Testing the correlations of five spins 1/2

Let Cᵢⱼ = 4⟨Sᵢ·Sⱼ⟩, with ħ = 1. Does any state have these values?
  (a) C₁₂ = −0.6, C₁₃ = 0.3, C₁₄ = −0.3, C₁₅ = −0.6, C₂₃ = −0.6, C₂₄ = −0.6, C₂₅ = 0.6, C₃₄ = 0.6, C₃₅ = −1.5, C₄₅ = −0.9
  (b) C₁₂ = −0.6, C₁₃ = 0.3, C₁₄ = 0.3, C₁₅ = −0.3, C₂₃ = −0.9, C₂₄ = −0.9, C₂₅ = 0.9, C₃₄ = 0.9, C₃₅ = −0.9, C₄₅ = −1.2
  (c) C₁₂ = −2.4, C₁₃ = −0.2, C₁₄ = −0.3, C₁₅ = −0.2, C₂₃ = −0.2, C₂₄ = −0.2, C₂₅ = −0.4, C₃₄ = −2.4, C₃₅ = 0.2, C₄₅ = −0.8

(a) Each lies in a pair's range, [−3, 1]. The total spin S of a group fixes Σ Sᵢ·Sⱼ over its pairs at [S(S+1) − Σ s(s+1)]/2, and two groups with largest spins a ≥ b have a scalar product of at least −b(a + 1). So sums of C have floors, which the tables test on each group of sites.

For three sites, the sum over all pairs is at least 4·(3/4 − 3·(3/4))/2, at S = 1/2. The sum from each site in turn to the rest, such as C₁₂ + C₁₃, is at least 4·(−1/2)·2.
sites | all pairs ≥ −3 | each site with the rest ≥ −4
1 2 3 | −0.9 | −0.3, −1.2, −0.3
1 2 4 | −1.5 | −0.9, −1.2, −0.9
1 2 5 | −0.6 | −1.2, 0, 0
1 3 4 | 0.6 | 0, 0.9, 0.3
1 3 5 | −1.8 | −0.3, −1.2, −2.1
1 4 5 | −1.8 | −0.9, −1.2, −1.5
2 3 4 | −0.6 | −1.2, 0, 0
2 3 5 | −1.5 | 0, −2.1, −0.9
2 4 5 | −0.9 | 0, −1.5, −0.3
3 4 5 | −1.8 | −0.9, −0.3, −2.4

For four sites, the sum over all pairs is at least 4·(0 − 4·(3/4))/2, at S = 0. The sum from each site in turn to the rest, such as C₁₂ + C₁₃ + C₁₄, is at least 4·(−1/2)·(5/2). The three ways of splitting them into two pairs give sums such as C₁₃ + C₁₄ + C₂₃ + C₂₄, of at least 4·(−1)·2.
sites | all pairs ≥ −6 | each site with the rest ≥ −5 | two against two ≥ −8
1 2 3 4 | −1.2 | −0.6, −1.8, 0.3, −0.3 | −1.2, −0.9, −0.3
1 2 3 5 | −2.4 | −0.9, −0.6, −1.8, −1.5 | −0.3, −3.3, −1.2
1 2 4 5 | −2.4 | −1.5, −0.6, −1.8, −0.9 | −0.9, −2.7, −1.2
1 3 4 5 | −2.4 | −0.6, −0.6, −0.6, −3 | −1.8, −0.6, −2.4
2 3 4 5 | −2.4 | −0.6, −1.5, −0.9, −1.8 | −0.9, −0.3, −3.6

For five sites, the sum over all pairs is at least 4·(3/4 − 5·(3/4))/2, at S = 1/2. The sum from each site in turn to the rest, such as C₁₂ + C₁₃ + C₁₄ + C₁₅, is at least 4·(−1/2)·3.
sites | all pairs ≥ −6 | each site with the rest ≥ −6
1 2 3 4 5 | −3.6 | −1.2, −1.2, −1.2, −1.2, −2.4

All pass, which alone proves nothing. They belong to the mixture of 60% ↑₁↓₂↑₃↑₄↓₅, 30% (1,4)(3,5)↑₂ and 10% (1,3)(4,5)↑₂, where (i,j) is a singlet and an arrow a fully polarized spin.

(b) Each lies in a pair's range, [−3, 1].

sites | all pairs ≥ −3 | each site with the rest ≥ −4
1 2 3 | −1.2 | −0.3, −1.5, −0.6
1 2 4 | −1.2 | −0.3, −1.5, −0.6
1 2 5 | 0 | −0.9, 0.3, 0.6
1 3 4 | 1.5 | 0.6, 1.2, 1.2
1 3 5 | −0.9 | 0, −0.6, −1.2
1 4 5 | −1.2 | 0, −0.9, −1.5
2 3 4 | −0.9 | −1.8, 0, 0
2 3 5 | −0.9 | 0, −1.8, 0
2 4 5 | −1.2 | 0, −2.1, −0.3
3 4 5 | −1.2 | 0, −0.3, −2.1

sites | all pairs ≥ −6 | each site with the rest ≥ −5 | two against two ≥ −8
1 2 3 4 | −0.9 | 0, −2.4, 0.3, 0.3 | −1.2, −0.3, −0.3
1 2 3 5 | −1.5 | −0.6, −0.6, −1.5, −0.3 | 0, −2.7, −0.3
1 2 4 5 | −1.8 | −0.6, −0.6, −1.8, −0.6 | 0, −3, −0.6
1 3 4 5 | −0.9 | 0.3, 0.3, 0, −2.4 | 0, −0.3, −1.5
2 3 4 5 | −2.1 | −0.9, −0.9, −1.2, −1.2 | 0, −0.3, −3.9

sites | all pairs ≥ −6 | each site with the rest ≥ −6
1 2 3 4 5 | −2.4 | −0.3, −1.5, −0.6, −0.9, −1.5

All pass. They belong to the mixture of 60% ↑₁↓₂↑₃↑₄↓₅, 30% ↑₁↑₂↓₃↓₄↑₅ and 10% (1,2)(4,5)↑₃.

(c) Each lies in a pair's range, [−3, 1].

sites | all pairs ≥ −3 | each site with the rest ≥ −4
1 2 3 | −2.8 | −2.6, −2.6, −0.4
1 2 4 | −2.9 | −2.7, −2.6, −0.5
1 2 5 | −3 | −2.6, −2.8, −0.6
1 3 4 | −2.9 | −0.5, −2.6, −2.7
1 3 5 | −0.2 | −0.4, 0, 0
1 4 5 | −1.3 | −0.5, −1.1, −1
2 3 4 | −2.8 | −0.4, −2.6, −2.6
2 3 5 | −0.4 | −0.6, 0, −0.2
2 4 5 | −1.4 | −0.6, −1, −1.2
3 4 5 | −3 | −2.2, −3.2, −0.6

sites | all pairs ≥ −6 | each site with the rest ≥ −5 | two against two ≥ −8
1 2 3 4 | −5.7 | −2.9, −2.8, −2.8, −2.9 | −0.9, −5.3, −5.2
1 2 3 5 | −3.2 | −2.8, −3, −0.2, −0.4 | −1, −2.6, −2.8
1 2 4 5 | −4.3 | −2.9, −3, −1.3, −1.4 | −1.1, −3.6, −3.9
1 3 4 5 | −3.7 | −0.7, −2.4, −3.5, −0.8 | −2.7, −3.6, −1.1
2 3 4 5 | −3.8 | −0.8, −2.4, −3.4, −1 | −2.8, −3.8, −1

sites | all pairs ≥ −6 | each site with the rest ≥ −6
1 2 3 4 5 | −6.9 | −3.1, −3.2, −2.6, −3.7, −1.2

So no state has them: C₁₂ + C₁₃ + C₁₄ + C₁₅ + C₂₃ + C₂₄ + C₂₅ + C₃₄ + C₃₅ + C₄₅ = −2.4 − 0.2 − 0.3 − 0.2 − 0.2 − 0.2 − 0.4 − 2.4 + 0.2 − 0.8 = −6.9 is 15% beyond its floor.